Replacing the long-range repulsion in a 13-dot piece of the square lattice by a short-range lower bound

The dots, with one orbital each, lie on a square grid:

 1   2   3
 4   5   6   7
         8   9  10
            11  12  13

The 16 nearest-neighbour bonds are 1–2–3, 4–5–6–7, 8–9–10, 11–12–13, 1–4, 2–5, 3–6, 6–8, 7–9, 9–11 and 10–12. The Hamiltonian is H = −t Σ hᵢⱼ + U Σ nᵢ↑nᵢ↓ + Σ Vᵢⱼnᵢnⱼ, where hᵢⱼ = Σσ (c†ᵢσ cⱼσ + h.c.) hops along a bond. Here t = 1 and U = 20, so energies are in units of t. The last sum has each pair of dots once. At r spacings apart, Vᵢⱼ is 6/r rounded to 0.01.

E₀ is the lowest energy of this finite extended Hubbard model with three electrons. How much of the repulsion can a short-range model keep, while staying below it as an operator?

Bounds are rounded outwards (lower ones down, upper ones up), and the uniform repulsion W is rounded down. Errors come from the printed numbers.

Up to one-body terms the repulsion is ½Σᵢⱼ Vᵢⱼnᵢnⱼ, with Vᵢᵢ = U. Some of its rows are:
dot 1: 20.00, 6.00, 3.00, 6.00, 4.24, 2.68, 1.90, 2.12, 1.66, 1.34, 1.41, 1.20, 1.03
dot 2: 6.00, 20.00, 6.00, 4.24, 6.00, 4.24, 2.68, 2.68, 2.12, 1.66, 1.66, 1.41, 1.20
dot 3: 3.00, 6.00, 20.00, 2.68, 4.24, 6.00, 4.24, 3.00, 2.68, 2.12, 1.90, 1.66, 1.41
dot 4: 6.00, 4.24, 2.68, 20.00, 6.00, 3.00, 2.00, 2.68, 1.90, 1.46, 1.66, 1.34, 1.11
dot 5: 4.24, 6.00, 4.24, 6.00, 20.00, 6.00, 3.00, 4.24, 2.68, 1.90, 2.12, 1.66, 1.34
dot 6: 2.68, 4.24, 6.00, 3.00, 6.00, 20.00, 6.00, 6.00, 4.24, 2.68, 2.68, 2.12, 1.66

Put xᵢ = nᵢ − ρᵢ, with ρ = (0.45, 0.19, 0.12, 0.29, 0.11, 0.28, 0.21, 0.16, 0.17, 0.08, 0.09, 0.39, 0.46) rounded from the density of H's numerical ground state, so that Σxᵢ = 0; all eigenvalues below are on such neutral vectors. If V − W is positive semidefinite on them, dropping ½x·(V − W)x can only lower the energy. This is Onsager's argument, and it leaves the repulsion W and a one-body potential. The simpler model's ground state, tried in the full H, also gives an upper bound. A uniform on-site W can be as large as V's least eigenvalue, 11.540, whose charge pattern is (0.25, −0.41, 0.30, −0.30, 0.47, −0.52, 0.19, 0.18, −0.16, 0.02, 0.01, −0.002, −0.03). With W = 11.53, the dropped term's mean in H's numerical ground state is spread over V's eigenvectors as follows.

eigenvalue v | ⟨x²⟩ along it | ½(v − 11.53)⟨x²⟩
11.540 | 0.2113 | 0.001
11.871 | 0.1793 | 0.031
12.449 | 0.2732 | 0.126
13.460 | 0.3417 | 0.330
13.660 | 0.1747 | 0.186
14.608 | 0.1754 | 0.270
15.132 | 0.2197 | 0.396
16.663 | 0.1633 | 0.419
17.048 | 0.1591 | 0.439
19.158 | 0.1244 | 0.474
23.357 | 0.0490 | 0.290
31.921 | 0.0323 | 0.329

A small semidefinite program then chooses, for each of three ranges, a W that is positive semidefinite on neutral vectors and makes that mean nearly least, and V − W ⪰ 0 is checked exactly after rounding. The longest-ranged W is not shown. The table has each entry where some W isn't 0.

dot or pair | V | W on-site | W up to one bond
1 | 20.00 | 13.04 | 16.26
2 | 20.00 | 10.24 | 13.44
3 | 20.00 | 13.28 | 14.83
4 | 20.00 | 12.54 | 16.85
5 | 20.00 | 10.52 | 13.43
6 | 20.00 | 9.69 | 14.06
7 | 20.00 | 14.18 | 14.15
8 | 20.00 | 13.34 | 13.94
9 | 20.00 | 10.31 | 14.23
10 | 20.00 | 13.99 | 12.32
11 | 20.00 | 13.00 | 14.90
12 | 20.00 | 10.77 | 14.04
13 | 20.00 | 15.45 | 16.98
1–2 | 6.00 | 0 | 1.43
1–4 | 6.00 | 0 | 2.75
2–3 | 6.00 | 0 | 1.60
2–5 | 6.00 | 0 | 0.22
3–6 | 6.00 | 0 | 1.31
4–5 | 6.00 | 0 | 1.74
5–6 | 6.00 | 0 | 1.43
6–7 | 6.00 | 0 | 0.92
6–8 | 6.00 | 0 | 1.38
7–9 | 6.00 | 0 | 1.42
8–9 | 6.00 | 0 | 1.37
9–10 | 6.00 | 0 | 1.16
9–11 | 6.00 | 0 | 1.71
10–12 | 6.00 | 0 | 0.05
11–12 | 6.00 | 0 | 1.60
12–13 | 6.00 | 0 | 1.89

Each interacting model's energy is certified by Cholesky factorization in every spin sector, in about 0.1 s. The best determinant found, with Sᶻ = 3/2, gives 0.607, which is 0.158 above the last row's upper bound. Errors are measured from that bound, as shares of this correlation energy.

W | largest eigenvalue of V − W | dropped term's mean in H's state | Σ⟨nᵢ↑nᵢ↓⟩ in the simpler model | E₀ ≥ | E₀ ≤ | lower bound's error
none (Hartree) | 31.92 | 15.416 | 0.29 | −21.233 | 8.173 | 13723%
uniform on-site | 20.39 | 3.291 | 0.01 | −3.671 | 1.789 | 2608%
on-site | 19.91 | 2.439 | 0.02 | −2.795 | 1.791 | 2053%
up to one bond | 14.64 | 0.981 | 0.005 | −0.721 | 0.724 | 741%
up to two bonds | 9.63 | 0.335 | 0.002 | 0.078 | 0.498 | 235%
all of V | 0.00 | 0.000 | 0.001 | 0.448 | 0.449 | –

A lower bound loses the dropped mean plus whatever the simpler model gains by relaxing: in the row “on-site”, 2.439 + 0.805 = 3.244. Cutting V off in the fluctuations x, while keeping the one-body potential, isn't safe. Taking U alone or U and the bonds' Vᵢⱼ as W leaves least eigenvalues of −8.46 and −7.64 in V − W, and gives energies of about 5.602 and 1.439, both above E₀.